Ranking seven arrangements of two electrons on three charges 5/4 at R = 2.5 bohr

Two electrons (three for doublets and quartets) move in the continuum around fixed charges Z = 5/4, 5/4 and 5/4. In atomic units Ĥ is the sum of h = −∇²/2 − ΣZ/r for each electron and the Coulomb energies among the electrons and among the centres. With R = 2.5, the shapes are:
(a) X(1), X(2) and X(3) lie on a line in that order, with spacing R (D∞h)
(b) X(1), X(2) and X(3) lie on a line in that order, with spacings R and 5R/4 (C∞v)
(c) X(1), X(2) and X(3) lie on a line in that order, with spacings R and 3R/2 (C∞v)
(d) X(1), X(2) and X(3) lie on a line in that order, with spacings R and 2R (C∞v)
(e) X(1) and X(3) are each a distance R from X(2), at an angle of 90° (C2v, in the yz plane)
(f) X(1) and X(3) are each a distance R from X(2), at an angle of 120° (C2v, in the yz plane)
(g) X(1), X(2) and X(3) form an equilateral triangle of side R (D3h)
How are their lowest singlets, triplets, doublets and quartets ordered?

Bounds are rounded outwards (lower ones down, upper ones up). Widths come from the printed bounds.

Each shape's own Coulomb energy, and certified bounds on its lowest one-electron levels, are:

shape | centres' energy | lower bounds on the levels of h
(a) | 2·(25/16)/2.5 + (25/16)/5 = 1.5625 | 1σg −1.8265, 1σu −1.5379, 2σg −1.3550
(b) | (25/16)/2.5 + (25/16)/3.125 + (25/16)/5.625 ≈ 1.403 | 1σ −1.7274, 2σ −1.4516, 3σ −1.3343
(c) | (25/16)/2.5 + (25/16)/3.75 + (25/16)/6.25 ≈ 1.292 | 1σ −1.6713, 2σ −1.3793, 3σ −1.2982
(d) | (25/16)/2.5 + (25/16)/5 + (25/16)/7.5 ≈ 1.146 | 1σ −1.6122, 2σ −1.3138, 3σ −1.2038
(e) | 2·(25/16)/2.5 + (25/16)/3.536 ≈ 1.692 | 1a₁ −1.8971, 1b₂ −1.5792, 2a₁ −1.4640
(f) | 2·(25/16)/2.5 + (25/16)/4.33 ≈ 1.611 | 1a₁ −1.8550, 1b₂ −1.5570, 2a₁ −1.3964
(g) | 3·(25/16)/2.5 = 1.875 | 1a₁′ −2.0149, 1e′ −1.5885, 1a₂″ −1.0663

The electrons' repulsion is positive, so filling those levels gives a lower bound, called bare. Bazley's bound restores part of the repulsion, by the Cauchy–Schwarz inequality 1/r₁₂ ≥ (Q r₁₂ Q)⁻¹ on a set Q of orbital pairs. Correlated Gaussians give the upper bound. If that lies below Bazley's bound ρ on the next level of the same symmetry (or a later one, if several are treated together), their residual, weighted by the inverse kinetic energy, gives a third lower bound (Temple and Lehmann). The lowest singlet has no node and so is totally symmetric, while for other spins the lower bounds are taken over every symmetry and Gaussians are tried in the likeliest. The leading configurations' weights are uncertified. Energies below include the centres' own, unrounded. Each enclosure's width is divided by the difference between the table's highest and lowest upper bounds, and braces group chains of overlapping enclosures.

singlet | lowest found | bare | Bazley | best enclosure | width
(a) | ¹Σg⁺ (1σg)² 76% | −2.091 | −1.571 | [−1.56047336, −1.56046504] | 0.010%
(b) | ¹Σ⁺ (1σ)² 66% | −2.053 | −1.547 | [−1.537997, −1.537801] | 0.24%
(c) | ¹Σ⁺ (1σ)² 62% | −2.051 | −1.536 | [−1.525832, −1.525489] | 0.43%
(d) | ¹Σ⁺ (1σ)² 79% | −2.079 | −1.550 | [−1.526918, −1.526268] | 0.81%
(e) | ¹A₁ (1a₁)² 87% | −2.103 | −1.588 | [−1.5765850, −1.5765695] | 0.019%
(f) | ¹A₁ (1a₁)² 80% | −2.100 | −1.580 | [−1.5655909, −1.5655759] | 0.019%
(g) | ¹A₁′ (1a₁′)² 93% | −2.155 | −1.617 | [−1.60559852, −1.60559512] | 0.0042%

So (g) < (e) < (f) < (a) < (b) < (d) < (c), with (g) the lowest of these by at least 0.02901012. Of 21 comparisons with the upper bounds, the bare bounds settle 0, Bazley's 17 and the best 21. Without the centres' energy the order is (g) < (e) < (f) < (a) < (b) < (c) < (d).

triplet | lowest found | bare | Bazley | best enclosure | width
(a) | ³Σu⁺ 1σg 1σu 95% | −1.802 | −1.482 | [−1.47895189, −1.47894811] | 0.0023%
(b) | ³Σ⁺ 1σ 2σ 87% | −1.777 | −1.485 | [−1.4825330, −1.4824480] | 0.052%
(c) | ³Σ⁺ 1σ 2σ 55% | −1.759 | −1.486 | [−1.484157, −1.484053] | 0.064%
(d) | ³Σ⁺ 1σ 3σ 94% | −1.781 | −1.502 | [−1.4921785, −1.4920982] | 0.049%
(e) | ³B₂ 1a₁ 1b₂ 97% | −1.785 | −1.435 | [−1.43058485, −1.43057569] | 0.0056%
(f) | ³B₂ 1a₁ 1b₂ 96% | −1.802 | −1.469 | [−1.46365818, −1.46364989] | 0.0051%
(g) | ³E′ 1a₁′ 1e′ 98% | −1.729 | −1.333 | [−1.32858900, −1.32858530] | 0.0023%

So (d) < (c) < (b) < (a) < (f) < (e) < (g), with (d) the lowest of these by at least 0.0079412. Of 21 comparisons with the upper bounds, the bare bounds settle 0, Bazley's 20 and the best 21. Without the centres' energy the order is (g) < (e) < (f) < (a) < (b) < (c) < (d).

doublet | lowest found | bare | Bazley | best enclosure | width
(a) | ²Σu⁺ | −3.629 | −2.410 | [−2.39608, −2.38962] | 10%
(b) | ²Σ⁺ | −3.504 | −2.396 | [−2.396, −2.3773] | 29%
(c) | ²Σ⁺ | −3.431 | −2.398 | [−2.39043, −2.38039] | 16%
(d) | ²Σ⁺ | −3.393 | −2.416 | [−2.39095, −2.38645] | 7.1%
(e) | ²B₂ | −3.682 | −2.399 | [−2.3876, −2.3756] | 19%
(f) | ²B₂ | −3.657 | −2.412 | [−2.38876, −2.38672] | 3.2%
(g) | ²E′ | −3.744 | −2.349 | [−2.33262, −2.32611] | 10%

So {(a), (b), (d), (c), (f), (e)} < (g). Within braces, (a) lies below (f) and (e). Of 21 comparisons with the upper bounds, the bare bounds settle 0, Bazley's 6 and the best 8. Without the centres' energy the order is (g) < (e) < (f) < (a) < (b) < (c) < (d).

quartet | lowest found | bare | Bazley | best enclosure | width
(a) | ⁴Σu⁺ | −3.157 | −2.196 | [−2.18597, −2.18411] | 1.9%
(b) | ⁴Σ⁺ | −3.111 | −2.235 | [−2.22624, −2.22445] | 1.8%
(c) | ⁴Σ⁺ | −3.058 | −2.249 | [−2.24193, −2.24057] | 1.4%
(d) | ⁴Σ⁺ | −2.984 | −2.274 | [−2.251666, −2.250988] | 0.69%
(e) | ⁴B₂ | −3.249 | −2.196 | [−2.18823, −2.18506] | 3.2%
(f) | ⁴B₂ | −3.198 | −2.202 | [−2.18830, −2.18561] | 2.8%
(g) | ⁴A₂′ | −3.317 | −2.163 | [−2.153642, −2.153317] | 0.33%

So (d) < (c) < (b) < {(f), (e), (a)} < (g), with (d) the lowest of these by at least 0.009058. Of 21 comparisons with the upper bounds, the bare bounds settle 0, Bazley's 18 and the best 18. Without the centres' energy the order is (g) < (e) < (f) < (a) < (b) < (c) < (d).